Replacing the long-range repulsion in a C₈H₈ non-Kekulé diradical with one triangle by a short-range lower bound

The molecule is C₈H₈, with the SMILES [CH2]C(=C)C([CH2])=C1C=C1. Its eight carbons, numbered in that order, have one π orbital each, and the eight bonds are 1–2–3, 4–5, 6–7–8, 2–4, 4–6 and 6–8. The Hamiltonian is H = −t Σ hᵢⱼ + U Σ nᵢ↑nᵢ↓ + Σ Vᵢⱼ(nᵢ − 1)(nⱼ − 1), where hᵢⱼ = Σσ (c†ᵢσ cⱼσ + h.c.) hops along a bond. Here t = 2.4 eV and U = 8 eV. The geometry is idealized as flat, with bonds of 1.4 Å, regular rings, radial bonds from the rings and 120° angles in the chains; 1–2–4–5 and 2–4–6–7 are trans. The last sum has each pair of atoms once. At r Å apart, Vᵢⱼ is the screened form U/(2√(1 + 0.6117r²)) rounded to 0.01 eV, which at the shortest distances gives 2.70 eV at 1.40 Å, 1.87 eV at 2.42 Å and 1.71 eV at 2.70 Å.

E₀ is the lowest energy of this finite Pariser–Parr–Pople model with eight π electrons. How much of the repulsion can a short-range model keep, while staying below it as an operator?

Bounds are rounded outwards (lower ones down, upper ones up), and the uniform repulsion W is rounded down. Errors come from the printed numbers.

Up to one-body terms the repulsion is ½Σᵢⱼ Vᵢⱼnᵢnⱼ, with Vᵢᵢ = U. Its rows are:
atom 1: 8.00, 2.70, 1.87, 1.87, 1.31, 1.66, 1.20, 1.51
atom 2: 2.70, 8.00, 2.70, 2.70, 1.87, 1.87, 1.27, 1.43
atom 3: 1.87, 2.70, 8.00, 1.87, 1.66, 1.31, 0.98, 1.04
atom 4: 1.87, 2.70, 1.87, 8.00, 2.70, 2.70, 1.71, 1.71
atom 5: 1.31, 1.87, 1.66, 2.70, 8.00, 1.87, 1.43, 1.27
atom 6: 1.66, 1.87, 1.31, 2.70, 1.87, 8.00, 2.70, 2.70
atom 7: 1.20, 1.27, 0.98, 1.71, 1.43, 2.70, 8.00, 2.70
atom 8: 1.51, 1.43, 1.04, 1.71, 1.27, 2.70, 2.70, 8.00

Put xᵢ = nᵢ − ρᵢ, with ρ = (1.02, 1, 1.01, 1.07, 1.05, 1.05, 0.9, 0.9) rounded from the density of H's numerical ground state, so that Σxᵢ = 0; all eigenvalues below are on such neutral vectors. If V − W is positive semidefinite on them, dropping ½x·(V − W)x can only lower the energy. This is Onsager's argument, and it leaves the repulsion W and a one-body potential. The simpler model's ground state, tried in the full H, also gives an upper bound. A uniform on-site W can be as large as V's least eigenvalue, 4.644 eV, whose charge pattern is (0.17, −0.52, 0.17, 0.64, −0.24, −0.42, 0.11, 0.09). With W = 4.64 eV, the dropped term's mean in H's numerical ground state is spread over V's eigenvectors as follows.

eigenvalue v | ⟨x²⟩ along it | ½(v − 4.64)⟨x²⟩
4.644 | 0.5329 | 0.001
4.984 | 0.4173 | 0.072
5.260 | 0.5269 | 0.163
5.601 | 0.3152 | 0.151
6.107 | 0.2306 | 0.169
7.159 | 0.1274 | 0.160
9.168 | 0.0698 | 0.158

A small semidefinite program then chooses, for each of two ranges, a W that is positive semidefinite on neutral vectors and makes that mean nearly least, and V − W ⪰ 0 is checked exactly after rounding. The table has each entry where some W isn't 0.

atom or pair | V | W on-site | W up to one bond
1 | 8.00 | 5.80 | 5.62
2 | 8.00 | 4.12 | 5.69
3 | 8.00 | 5.96 | 5.98
4 | 8.00 | 4.35 | 5.36
5 | 8.00 | 5.13 | 5.54
6 | 8.00 | 4.84 | 5.91
7 | 8.00 | 5.11 | 6.92
8 | 8.00 | 5.25 | 6.70
1–2 | 2.70 | 0 | 0.57
2–3 | 2.70 | 0 | 0.70
2–4 | 2.70 | 0 | 0.47
4–5 | 2.70 | 0 | 0.27
4–6 | 2.70 | 0 | 0.45
6–7 | 2.70 | 0 | 1.28
6–8 | 2.70 | 0 | 1.15
7–8 | 2.70 | 0 | 1.58

Each interacting model's energy is certified by Cholesky factorization in every spin sector, in about 2.5 s. The best determinant found, which breaks spin symmetry with |n↑ − n↓| up to 0.73, gives −12.367 eV, which is 1.202 eV above the last row's upper bound. Errors are measured from that bound, as shares of this correlation energy.

W | largest eigenvalue of V − W | dropped term's mean in H's state | Σ⟨nᵢ↑nᵢ↓⟩ in the simpler model | E₀ ≥ | E₀ ≤ | lower bound's error
none (Hartree) | 9.17 | 6.026 | 2.20 | −22.742 | −10.070 | 763%
uniform on-site | 4.53 | 0.874 | 1.23 | −14.506 | −13.502 | 78%
on-site | 4.09 | 0.538 | 1.18 | −14.140 | −13.534 | 48%
up to one bond | 1.48 | 0.195 | 1.15 | −13.770 | −13.564 | 17%
all of V | 0.00 | 0.000 | 1.13 | −13.570 | −13.569 | –

Cutting V off in the fluctuations x, while keeping the one-body potential, isn't safe. Taking U alone or U and the bonds' Vᵢⱼ as W leaves least eigenvalues of −3.36 and −3.82 eV in V − W, and gives energies of about −11.063 and −13.405 eV, both above E₀.